Rydberg blockade on a king's graph with vacancies (52 atoms), at detuning Δ = 0

52 atoms sit on a square grid of spacing 1 (dots are empty):
  1  2  3  4  5  6  7  .
  8  .  9 10 11 12 13 14
 15 16 17 18 19 20 21 22
 23 24 25  . 26 27  .  .
 28 29  . 30 31 32 33 34
 35 36 37 38  . 39 40 41
  . 42 43  .  .  . 44 45
 46 47 48 49 50 51  . 52
A radius of 1.6 blockades 136 pairs. No such pair may be doubly excited. In units of half the Rabi frequency, H = −Σ σˣᵢ − Δk on the allowed configurations, where k counts excited atoms and Δ = 0. Bound the lowest energy E₀.

Bounds, including those on Hψ/ψ, ⟨k⟩ and the cliques' levels, are rounded outwards (lower ones down, upper ones up). Widths come from the printed bounds.

Keeping the blockade only inside the cliques {1,2,8}, {3,4,9,10}, {5,6,11,12}, {7}, {13,14,21,22}, {15,16,23,24}, {17,18,25}, {19,20,26,27}, {28,29,35,36}, {30,37,38}, {31,32,39}, {33,34,40,41}, {42,46,47}, {43,48,49}, {44,45,52}, {50,51} enlarges the space, which can only lower the energy. Each clique is then a superatom whose drive grows as √size, with lowest level −√4 = −2, −√3 > −1.733, −√2 > −1.415 and −√1 = −1, so E₀ ≥ −7×2 − 7×1.733 − 1.415 − 1 = −28.546. Keeping it inside the larger parts {1…26} and {27…52}, with 12,992 and 27,266 states, certified diagonalization gives E₀ ≥ −11.786 − 12.845 = −24.631.

Off-diagonal elements are ≤ 0, so E₀ ≥ min Hψ/ψ for any ψ > 0 (Barta). The N(k) configurations with k excitations leave at most F(k) atoms free to be excited. Take ψ = 0.55ᵏ. Then Hψ/ψ (last column) is lowest for an excited set that leaves the most free:
k | N | F | −k/0.55 − 0.55F ≥
0 | 1 | 52 | −28.6
1 | 52 | 49 | −28.77
2 | 1190 | 47 | −29.49
3 | 15,851 | 44 | −29.66
4 | 137,047 | 41 | −29.83
5 | 812,599 | 38 | −30
6 | 3,406,358 | 34 | −29.61
7 | 10,264,594 | 31 | −29.78
8 | 22,402,893 | 28 | −29.95
9 | 35,429,028 | 25 | −30.12
10 | 40,345,632 | 21 | −29.74
11 | 32,631,825 | 18 | −29.9
12 | 18,301,928 | 15 | −30.07
13 | 6,836,751 | 11 | −29.69
14 | 1,583,776 | 8 | −29.86
15 | 197,252 | 4 | −29.48
16 | 9123 | 0 | −29.1
So this ψ gives E₀ ≥ −30.12. From above, ψ = 0.5ᵏ weights the rows by N×0.25ᵏ, mostly k = 2 (2.0%), k = 3 (6.8%), k = 4 (14.7%), k = 5 (21.8%), k = 6 (22.8%), k = 7 (17.2%), k = 8 (9.4%), k = 9 (3.7%) and k = 10 (1.1%). The unrounded weights give ⟨k⟩ ≥ 5.709, so E₀ ≤ −(2/0.5)⟨k⟩ ≤ −22.83.

Now let ψ be any function of k. Barta gives E₀ ≥ −29.88 if every ratio r(k) = ψ(k+1)/ψ(k) has F(k)r(k) ≤ 29.88 − k/r(k−1). Rounding each down:
  r(0) = 29.88/52 → 0.5746
  r(1) = (29.88 − 1/0.5746)/49 → 0.5742
  r(2) = (29.88 − 2/0.5742)/47 → 0.5616
  r(3) = (29.88 − 3/0.5616)/44 → 0.5576
  then 0.5538, 0.5487, 0.5572, 0.5586, 0.5556, 0.5472, 0.5526, 0.5541, 0.5482, 0.5605, 0.6127, 1.3495
and finally 29.88 − 16/1.3495 ≈ 18 ≥ 0. This is a tridiagonal eigenproblem with squared off-diagonals (k+1)F(k) = 52, 98, 141, 176, 205, 228, 238, 248, 252, 250, 231, 216, 195, 154, 120, 64. Rayleigh's upper bound replaces F(k) by its mean (k+1)N(k+1)/N(k), giving 52, 91.5, 120, 138, 148, 151, 148, 140, 128, 114, 97.9, 80.8, 63.1, 45.4, 28.0, 11.8.

Barta's and Rayleigh's bounds, each optimized separately, with parameters counted after symmetry and widths relative to the 22.86 that driving provably gains:
  ψ(k), from the two tridiagonal eigenvalues (16 parameters): [−29.88, −22.86], 31%
The larger parts do better from below, and narrow that to [−24.631, −22.86], 7.7%.

Elsewhere ψ(k) gives [−11.34, −10.09] at Δ = −4, [−50.48, −39.85] at Δ = 2 and [−323.17, −320.59] at Δ = 20. For large Δ the ends approach −16Δ − 64/Δ and −16Δ − 11.8/Δ.